Free energy of the spin-½ Heisenberg antiferromagnet on the trilayer square lattice with two types of bond at T = 6

The infinite trilayer square lattice has sites A, B and C in each cell (x,y). With a bare letter meaning cell 0, the bonds of type 1 are the translates of A–A(1,0), A–A(0,1), B–B(1,0), B–B(0,1), C–C(1,0) and C–C(0,1); those of type 2 are the translates of A–B and B–C. Each site has Pauli matrices σ = (X, Y, Z), and H is the sum of σᵢ·σⱼ over bonds of type 1 and 2 σᵢ·σⱼ over bonds of type 2. Bound f = −T ln tr e^(−H/T) per site.

Bounds are rounded outwards (lower ones down, upper ones up). Gaps and their scale Δ come from the printed numbers, and Δ is rounded up.

Cover the lattice with copies of a tile of N sites. The product of their Gibbs states gives Nf ≤ −T ln tr e^(−H_tile/T) + ⟨cut bonds⟩ (Gibbs–Bogoliubov). For a lower bound, put bonds related by H's symmetries in one class, and divide each coupling in the tile by the share of its class that the tiles keep. H is then the mean of that tiling's symmetric images, and as f is concave in H, Nf is at least the scaled tile's free energy.

The tile 1 = A, 2 = B, 3 = C has these levels.
total spin 1/2: −8, 0
total spin 3/2: 4
The trace is 2e^(4/3) + 2 + 4e^(−2/3) ≈ 11.641, and the cut bonds average zero, so f ≤ −4.9090. It lacks a class of bond, and so gives no lower bound.

The tile 1 = A(0,−1), 2 = B(0,−1), 3 = C(0,−1), 4 = A, 5 = B, 6 = C, repeated by (1,0) and (0,2), has these levels.
total spin 0: the characteristic polynomial has the factor E³ + 19E² − 29E − 303, and the levels are −19.691, −9, −5, −3.592, 4.284
total spin 1: the characteristic polynomial has the factor E⁴ + 16E³ − 38E² − 568E + 509, and the levels are −16.038, −9 (×2), −6.484, −5, 0.865, 3 (×2), 5.657
total spin 2: −5, −1, 3, 7 (×2)
total spin 3: 11
With them unrounded, the trace is e^(3.28) + 3e^(2.67) + 7e^(3/2) + 3e^(1.08) + 9e^(5/6) + … ≈ 153.88, so f ≤ −5.0361. Scaling 1–4, 2–5, 3–6 by 4 makes the trace e^(6.60) + 3e^(4.48) + 3e^(3.52) + 3e^(2.65) + 5e^(2) + … ≈ 1228, so f ≥ −7.1132.

These are the bounds from the tiles found to keep the most squared coupling, with times that leave out that search.
N | bonds kept | f ≥ | f ≤ | time
3 | 2 of 8 | – | −4.9090 | <0.01 s
6 | 7 of 16 | −7.1132 | −5.0361 | 0.02 s
9 | 12 of 24 | −6.4398 | −5.0771 | 0.07 s
12 | 20 of 32 | −5.9754 | −5.1639 | 2 s

Now order the sites by y, then x, then letter. Give each a shield, a few earlier sites, and let h be its bonds to earlier sites. By strong subadditivity, f is at least the mean over sites of ⟨h⟩ − T[S(site and shield) − S(shield)]. Each term alone is at least −T ln λmax(R), where R is e^(−h/T) traced over the site.
A has the earlier neighbours A(−1,0), A(0,−1), and R has eigenvalues 2.000, 2.254 (×3). Its shield then grows by B(−1,0), B(0,−1), A(1,−1), C(−1,0).
B has the earlier neighbours A, B(−1,0), B(0,−1), and R has eigenvalues 2.145 (×2), 2.434 (×2), 2.999 (×4). Its shield then grows by C(−1,0), C(0,−1), B(1,−1).
C has the earlier neighbours B, C(−1,0), C(0,−1), and R has eigenvalues 2.145 (×2), 2.434 (×2), 2.999 (×4). Its shield then grows by C(1,−1), B(1,−1), C(2,−1).
So −2 ln(2.254 × 2.999 × 2.999) gives f ≥ −6.02. The Markov entropy decomposition instead minimizes that mean over density matrices that agree wherever their images under H's symmetries overlap, with shields grown to k sites. Its gap to the best tiling's f ≤ −5.1639 is given relative to Δ = 1.38, the most that the best lower bound lets f lie below −T ln 2.
k | unknown averages | f ≥ | gap/Δ | time
2 | 12 | −5.9401 | 56% | 0.3 s
3 | 17 | −5.7849 | 45% | 0.2 s
4 | 55 | −5.6460 | 35% | 0.6 s
5 | 141 | −5.5690 | 29% | 2 s
6 | 867 | −5.5309 | 27% | 22 s

These are some uncertified averages in the density matrices that attain those bounds, with a dash where none of them holds the sites.
average | k = 2 | k = 3 | k = 6
⟨XX⟩ on A, A(1,0) | −0.294 | −0.278 | −0.209
⟨XX⟩ on B, B(1,0) | −0.323 | −0.276 | −0.213
⟨XX⟩ on A, B | −0.413 | −0.431 | −0.409
⟨ZZ⟩ on A, B(−1,0) | 0.320 | 0.221 | 0.128
⟨ZZ⟩ on A(−1,0), A(0,−1) | 0.333 | 0.333 | 0.094
⟨ZZ⟩ on A(0,−1), B(−1,0) | – | −0.471 | −0.108
⟨ZZ⟩ on B(−1,0), B(0,−1) | 0.333 | 0.333 | 0.117

With translations as the only lattice symmetry, k = 5 gives −5.5850. For comparison, the high-temperature series −T ln 2 − 7T⁻¹ − (22/3)T⁻² + (101/6)T⁻³ is no bound. It is set beside the bounds on f here.
T | k = 5 ≥ | tiles ≤ | series
24 | −16.947 | −16.874 | −16.939
12 | −8.969 | −8.810 | −8.942
6 | −5.569 | −5.163 | −5.451
3 | −4.843 | −3.906 | −4.604
3/2 | −5.008 | −3.647 | −3.978